Casimir bounds for a Heisenberg magnet in a field on an infinite decorated chain of three sites per cell

Site i has spin sᵢ and spin vector Sᵢ (ħ = 1). H is the sum of h over all shifts of the site numbers by multiples of 3. Enclose the ground-state energy per cell, e₀, for
  h = 4S₁·S₂ + S₁·S₄ + S₁·S₅ + 4S₂·S₃ + 4S₃·S₅ − 8(S₁ᶻ + S₂ᶻ + S₃ᶻ), with all spins 1/2

Bounds are rounded outwards (lower ones down, upper ones up). Percentages come from the rounded numbers as printed.

Giving each term its own lowest eigenvalue, e₀ ≥ −45/2. Larger blocks can do better, and the addition of angular momenta solves some of them. Translates of a term count as the same term.

If the spins of two groups of sites add up to p ≥ q, the scalar product of their spin vectors is at least −q(p + 1). Two groups of sites whose spins add up to p and q have, at total spin S, a scalar product of at least [S(S+1) − p(p+1) − q(q+1)]/2. When a block's field μ equals one of its allowed values of S, S(S+1)/2 − μS is least there. Allowing single bonds to take shares of the field, write h as the sum of the left sides in
  −S₁ᶻ ≥ −1/2
  5(−S₃ᶻ) ≥ −5/2
  S₄·S₁ − (S₁ + S₄)ᶻ ≥ (2 − 2·(3/4))/2 − 1 = −3/4
  4[S₁·S₂ − (S₁ + S₂)ᶻ] ≥ 4[(2 − 2·(3/4))/2 − 1] = −3
  S₁·S₅ − (S₁ + S₅)ᶻ ≥ −3/4
  4S₅·S₃ ≥ −4·(1/2)·(3/2) = −3
  S₂·S₃ ≥ −(1/2)·(3/2) = −3/4
  3[S₂·S₃ − (S₂ + S₃)ᶻ] ≥ 3[(2 − 2·(3/4))/2 − 1] = −9/4
The shared terms add up: −1 − 1·2 − 4 − 1 = −8 for S₁ᶻ; −5 − 3 = −8 for S₃ᶻ; −4 − 1 − 3 = −8 for S₂ᶻ; 1 + 3 = 4 for S₂·S₃. So e₀ ≥ −27/2 = −13.5.

Allowing stars (a site with some of its neighbours), write h as the sum of the left sides in
  S₄·S₁ − (S₁ + S₄)ᶻ ≥ −3/4
  2[S₂·S₃ − (S₂ + S₃)ᶻ] ≥ 2[(2 − 2·(3/4))/2 − 1] = −3/2
  (1/2)[S₅·(S₁ + S₆) − (3/2)(S₁ + S₅ + S₆)ᶻ] ≥ (1/2)[(15/4 − 3/4 − 2)/2 − 9/4] = −7/8
  3[S₅·(S₃ + S₄) − (3/2)(S₃ + S₄ + S₅)ᶻ] ≥ 3[(15/4 − 3/4 − 2)/2 − 9/4] = −21/4
  (1/2)S₅·(S₃ + S₆) ≥ −(1/2)·(1/2)·2 = −1/2
  (1/2)[S₂·(S₁ + S₃) − (3/2)(S₁ + S₂ + S₃)ᶻ] ≥ −7/8
  (1/2)S₅·(S₁ + S₃ + S₄ + S₆) ≥ −(1/2)·(1/2)·3 = −3/4
Here −1·2 − (1/2)·(3/2) − 3·(3/2) − (1/2)·(3/2) = −8 for S₁ᶻ; 2 + 1/2 + 1/2 + 1/2 + 1/2 = 4 for S₂·S₃; −2 − (1/2)·(3/2) − 3·(3/2) − (1/2)·(3/2) = −8 for S₂ᶻ, S₃ᶻ; 1/2 + 1/2 = 1 for S₁·S₅; 3 + 1/2 + 1/2 = 4 for S₃·S₅, S₁·S₂. So e₀ ≥ −21/2 = −10.5.

Over all pairs of a group with total spin S, Σ Sᵢ·Sⱼ = [S(S+1) − Σ sᵢ(sᵢ+1)]/2. Allowing fully connected groups, write h as the sum of the left sides in
  (17/26)[S₂·S₃ − (S₂ + S₃)ᶻ] ≥ (17/26)[(2 − 2·(3/4))/2 − 1] = −51/104
  (1/13)[S₄·(S₁ + S₇) − (3/2)(S₁ + S₄ + S₇)ᶻ] ≥ (1/13)[(15/4 − 3/4 − 2)/2 − 9/4] = −7/52
  (7/4)[S₅·(S₃ + S₄) − (3/2)(S₃ + S₄ + S₅)ᶻ] ≥ (7/4)[(15/4 − 3/4 − 2)/2 − 9/4] = −49/16
  (5/4)S₅·(S₃ + S₆) ≥ −(5/4)·(1/2)·2 = −5/4
  (11/13)[S₅·(S₃ + S₆) − (3/2)(S₃ + S₅ + S₆)ᶻ] ≥ (11/13)[(15/4 − 3/4 − 2)/2 − 9/4] = −77/52
  (5/4)[S₂·(S₁ + S₃) − (3/2)(S₁ + S₂ + S₃)ᶻ] ≥ (5/4)[(15/4 − 3/4 − 2)/2 − 9/4] = −35/16
  (2/13)[S₅·(S₁ + S₃ + S₄) − 2(S₁ + S₃ + S₄ + S₅)ᶻ] ≥ (2/13)[(6 − 3/4 − 15/4)/2 − 4] = −1/2
  (11/13)[S₁·S₄ + S₁·S₅ + S₄·S₅ − (3/2)(S₁ + S₄ + S₅)ᶻ] ≥ (11/13)[(15/4 − 3·(3/4))/2 − 9/4] = −33/26
Here 17/26 + 5/4 + 11/13 + 5/4 = 4 for S₂·S₃; −17/26 − (7/4)·(3/2) − (11/13)·(3/2) − (5/4)·(3/2) − (2/13)·2 − (11/13)·(3/2) = −8 for S₂ᶻ; −17/26 − (7/4)·(3/2) − (11/13)·3 − (5/4)·(3/2) − (2/13)·2 = −8 for S₃ᶻ; (1/13)·2 + 11/13 = 1 for S₁·S₄; −(1/13)·(9/2) − (7/4)·(3/2) − (5/4)·(3/2) − (2/13)·4 − (11/13)·3 = −8 for S₁ᶻ; 7/4 + 5/4 + 11/13 + 2/13 = 4 for S₃·S₅; 7/4 + 5/4 + 2/13 + 11/13 = 4 for S₁·S₂; 2/13 + 11/13 = 1 for S₁·S₅. So e₀ ≥ −83/8 = −10.375. Allowing bipartite blocks (two groups with every bond between them) gains nothing.

For an upper bound, take the state, repeated every six sites, with
  S₃ + S₄ + S₆ (spin 3/2) and S₅ coupled to spin 1 up, with scalar product −5/4 and ⟨S₃ᶻ⟩ = ⟨S₄ᶻ⟩ = ⟨S₆ᶻ⟩ = 5/12, ⟨S₅ᶻ⟩ = −1/4
  S₁ᶻ = S₂ᶻ = 1/2
In a group of sites at its largest spin p, Sᵢ acts as sᵢ/p times the group's spin, and an inner bond gives sᵢsⱼ. The moments follow from a rule: if spins p and q are coupled to total spin S with Sᶻ = S, the first has the mean z component [S(S+1) + p(p+1) − q(q+1)]/(2S + 2). A bond between separate factors of the state gives ⟨Sᵢᶻ⟩⟨Sⱼᶻ⟩. Two cells give e₀ ≤ [4·(1/2)·(1/2) + (1/2)·(5/12) + (1/2)·(−1/4) + 4·(1/2)·(5/12) + 4·(−5/12) + 4·(−5/12) + (5/12)·(1/2) + (5/12)·(1/2) + 4·(−5/12) + 4·(5/12)·(1/2) − 8·2]/2 = −107/12 ≤ −8.9166.

Hence −10.375 ≤ e₀ ≤ −8.9166, a gap of 16% of the trial energy's depth below the spectrum's mean (at 0). A ring of 12 sites gives −9.317 (uncertified).